Densest packings on the two-layer bcc(110) film that avoid given separations

The infinite two-layer bcc(110) film consists of the integer points (x, y, z) with z = 0 or 1 and x + y + z even, with metric R² = x² + 2y² + 2z². Each site has an occupation n = 0 or 1. Pairs fall into symmetry classes, and no two particles may form a pair of an excluded class.

class | R² | example | pairs per site
1 | 3 | (0,0,0) to (1,1,0), Δz = 0 | 2
1′ | 3 | (0,0,0) to (1,0,1), Δz = ±1 | 1
2 | 4 | (0,0,0) to (0,1,1), Δz = ±1 | 1
2′ | 4 | (0,0,0) to (2,0,0), Δz = 0 | 1
3 | 8 | (0,0,0) to (2,1,1), Δz = ±1 | 2
3′ | 8 | (0,0,0) to (0,2,0), Δz = 0 | 1
4 | 11 | (0,0,0) to (1,2,1) | 2
4′ | 11 | (0,0,0) to (3,1,0), Δz = 0 | 2

Bound the greatest density θ of this hard-core gas, over all configurations, when the excluded classes are {1, 1′, 2, 2′, 3}, {1, 1′, 2, 2′, 3, 3′}, {1, 1′, 2, 2′, 3, 3′, 4} or {1, 1′, 2, 2′, 3, 3′, 4, 4′}.

An inequality that holds in every state of a small cluster can be averaged over all the cluster's symmetry images. That makes it a linear constraint on θ = ⟨n⟩ in any configuration, periodic or not. Below, a, b, c, … are the values on a cluster's sites, in order, and brackets give the classes of their pairs.

Excluding {1, 1′, 2, 2′, 3}.
On the pair a (0,0,0), b (1,1,0) [excluded], ⟨(1−a)(1−b)⟩ = 1 − 2θ ≥ 0. Hence θ ≤ 1/2.
On the triangle a (0,0,0), b (1,1,0), c (1,0,1) [all pairs excluded], only one particle fits, so 1 − 3θ ≥ 0. Hence θ ≤ 1/3.
On the octahedron a (0,0,0), b (2,0,0), c (1,1,0), d (1,0,1), e (0,1,1), f (2,1,1) [all pairs excluded], only one particle fits, so 1 − 6θ ≥ 0. Hence θ ≤ 1/6.
With particles only where 2x + z ≡ 0 mod 6 (6-site cell), θ = 1/6 is attained.

Excluding {1, 1′, 2, 2′, 3, 3′}. The bound θ ≤ 1/6 still holds.
With particles only where 2x + y ≡ 0 mod 6 (12-site cell), θ = 1/6 is attained.

Excluding {1, 1′, 2, 2′, 3, 3′, 4}.
On a (0,0,0), b (2,0,0), c (−1,1,0), d (1,1,0), e (0,2,0), f (−1,0,1), g (1,0,1), k (0,1,1), l (2,1,1), m (1,2,1), add these lines, whose means follow the arrows:
  −(a + c + d + e + g + k + l + m) → −8θ
  cl − bf → 0, in a further class 4″, with R² = 11
Over 17 allowed states the least sum is −1, so 1 − 8θ ≥ 0. Hence θ ≤ 1/8.
With particles only at (0,0,0), with periods (2,2,0), (2,−2,0) (8-site cell), θ = 1/8 is attained.

Excluding {1, 1′, 2, 2′, 3, 3′, 4, 4′}. The bound θ ≤ 1/8 still holds.
With the same packing, θ = 1/8 is attained.

excluded classes | sites in the largest cluster that the bound uses | upper bound | packing's density | gap relative to that density
{1, 1′, 2, 2′, 3} | 6 | 1/6 | 1/6 | 0
{1, 1′, 2, 2′, 3, 3′} | 6 | 1/6 | 1/6 | 0
{1, 1′, 2, 2′, 3, 3′, 4} | 10 | 1/8 | 1/8 | 0
{1, 1′, 2, 2′, 3, 3′, 4, 4′} | 10 | 1/8 | 1/8 | 0